Finite-size gap criteria for a qutrit chain with a matrix-product ground state

On an infinite chain with the states |0⟩, |1⟩, |2⟩, Ω has amplitudes ⋯A(s₁)A(s₂)⋯, where
A(0) = [[1,0], [0,−1]]
A(1) = [[1,−1], [0,2]]
A(2) = [[1,0], [−2,0]]
In H = Σhᵢ, each h projects 2 adjacent sites on the kernel of their density matrix in Ω. Bound the bulk gap Δ.

All bounds are rounded outwards (lower ones down, upper ones up). The percentage width comes from the printed bounds.

The entries of A(s₁)A(s₂) give the 2-site states that occur in Ω:
(1,1): |00⟩ + |01⟩ + |02⟩ + |10⟩ + |11⟩ + 3|12⟩ + |20⟩ + |21⟩ + |22⟩
(1,2): −|01⟩ + |10⟩ − 3|11⟩ − |21⟩
(2,1): 2|02⟩ − 4|12⟩ − 2|20⟩ − 2|21⟩ − 2|22⟩
(2,2): |00⟩ − 2|01⟩ − 2|10⟩ + 4|11⟩ + 2|21⟩
They span 4 of 9 dimensions. Products of length 2 span all 2×2 matrices and 3 sites have exactly 4 zero-energy states. So on any longer stretch those differ only by their end indices, and Ω is the infinite chain's only one. The range of h is the orthogonal complement, spanned by these vectors:
|20⟩ − |22⟩
|10⟩ − |12⟩ + |20⟩ + |21⟩
2|00⟩ + |01⟩ − |10⟩ − |11⟩ − |12⟩ + |20⟩ + |21⟩
|02⟩ − |10⟩ − |12⟩ + 2|20⟩ − |21⟩ + 2|22⟩
2|00⟩ − 2|02⟩ + |10⟩ + |11⟩ − 2|21⟩

H² is H plus anticommutators, and only those of overlapping terms can be negative. Projectors obey {h₁,h₂} ≥ −c(h₁ + h₂), where c² is the largest eigenvalue x < 1 of h₁h₂. Its distinct blocks with such an x above 0:
On the 27 states connected to |000⟩ h₁ and h₂ have ranks 15 and 15; x = 0.2797
So c ≤ 0.529: H² ≥ (1 − 2c)H has coefficient −0.058 and fails.

Finite-size criteria. Let εₘ be the least nonzero level of m consecutive terms. Here ε₅ ≥ 0.4195, so for weights wⱼ the translates of (Σwⱼhⱼ)² sum to at least ε₅(Σwⱼ)²H/5, by Cauchy–Schwarz. That sum counts the products of terms n apart with weight qₙ = Σwⱼwⱼ₊ₙ. Compared with q₁H², it lacks only products of commuting terms, which are ≥ 0, and h² = h bounds its excess.
Knabe's flat weights: w = (1, 1, 1, 1, 1), q = (5, 4, 3, 2, 1), so 4H² + H ≥ (5²/5)·0.4195H, and Δ ≥ 0.274.
Gosset and Mozgunov's j(m + 1 − j): w = (5, 8, 9, 8, 5), q = (259, 224, 154, 80, 25), so 224H² + 35H ≥ (35²/5)·0.4195H, and Δ ≥ 0.302.

The transfer map E(X) = ΣA(s)XA(s)ᵀ is [[3,−1,−1,1], [−2,1,0,−2], [−2,0,1,−2], [4,0,0,5]] on X₁₁,X₁₂,X₂₁,X₂₂. From (x − 1)³(x − 7) = 0 its top eigenvalue is λ = 7, with left eigenvector L = [[6,−1], [−1,5]] and right R = [[1,−1], [−1,2]]. The next in modulus is 1, so the correlation length is 0.514.

One site has density matrix [[14,−9,−3], [−9,82,38], [−3,38,30]]/126. A single mode Σₓe^(ikx)(Oₓ − ⟨O⟩)Ω is orthogonal to Ω, so Δ is at most its energy f/S, where f and S are the Fourier sums over all x of ⟨O₀†HOₓ⟩ and of the connected Cₓ = ⟨O₀†Oₓ⟩. Cₓ and S come from unrounded values:
O | ⟨O⟩ | C₀, C₁, C₂ | f | k | S | Δ ≤
|0⟩⟨0| | 1/9 | 8/81, 32/3969, 8/27783 | 0.122 + 0.0112 cos k | 0 | 28/243 | 1.16
|0⟩⟨1| | −1/14 | 0.646, 17/588, 5/588 | 0.606 − 0.128 cos k | 0 | 0.725 | 0.660
|0⟩⟨2| | −1/42 | 419/1764, −29/1764, 25/12348 | 0.243 − 0.122 cos k | 0 | 0.211 | 0.574
|1⟩⟨0| | −1/14 | 187/1764, 17/588, 5/588 | 0.1005 + 0.01493 cos k | 0 | 109/588 | 0.623
|1⟩⟨1| | 41/63 | 902/3969, −34/3969, −0.0150 | 0.253 − 0.0983 cos k | π/3 | 0.243 | 0.839
|1⟩⟨2| | 19/63 | 584/3969, 251/3969, 0.00752 | 0.126 + 0.0793 cos k | 0 | 0.291 | 0.706
|2⟩⟨0| | −1/42 | 65/588, −29/1764, 25/12348 | 0.163 − 0.0414 cos k | π | 0.146 | 1.40
|2⟩⟨1| | 19/63 | 0.560, 251/3969, 0.00752 | 0.707 + 0.0283 cos k | 0 | 0.703 | 1.05
|2⟩⟨2| | 5/21 | 80/441, −10/441, −10/3087 | 0.2109 − 0.1237 cos k | 0 | 170/1323 | 0.679
Optimizing a plane wave of one tensor B that replaces the A's on 1, 2, 3, 4, 5 sites (8, 24, 72, 216, 648 parameters, 2 s) gives Δ ≤ 0.41569, 0.41542, 0.41540, 0.41540, 0.41540 at k = 0.

The lower bounds from each length follow. A semidefinite program also finds a γ for which H² − γH splits into positive m-term pieces and positive distant products, so Δ ≥ γ.
m | largest matrix | εₘ ≥ | Knabe | Gosset–Mozgunov | unknowns in the program | γ | seconds
2 | 27 | 0.4710 | none | none | 15 | 0.405 | 0.01
3 | 81 | 0.4349 | 0.152 | 0.187 | 276 | 0.4140 | 0.08
4 | 243 | 0.4235 | 0.231 | 0.266 | 3003 | 0.41525 | 7
5 | 729 | 0.4195 | 0.274 | 0.302 | – | not run | 0.3

So 0.41525 ≤ Δ ≤ 0.41540, a width of 0.036% of the upper bound.

Multiplying A(1) by t and rebuilding h gives these brackets, from γ on 3 terms and B on 4 sites:
t | correlation length | Δ
1/3 | 1.05 | 0.215 to 0.239
1/2 | 0.878 | 0.310 to 0.314
1 | 0.514 | 0.414 to 0.416
2 | 0.959 | 0.121 to 0.163
3 | 1.16 | 0.00683 to 0.0540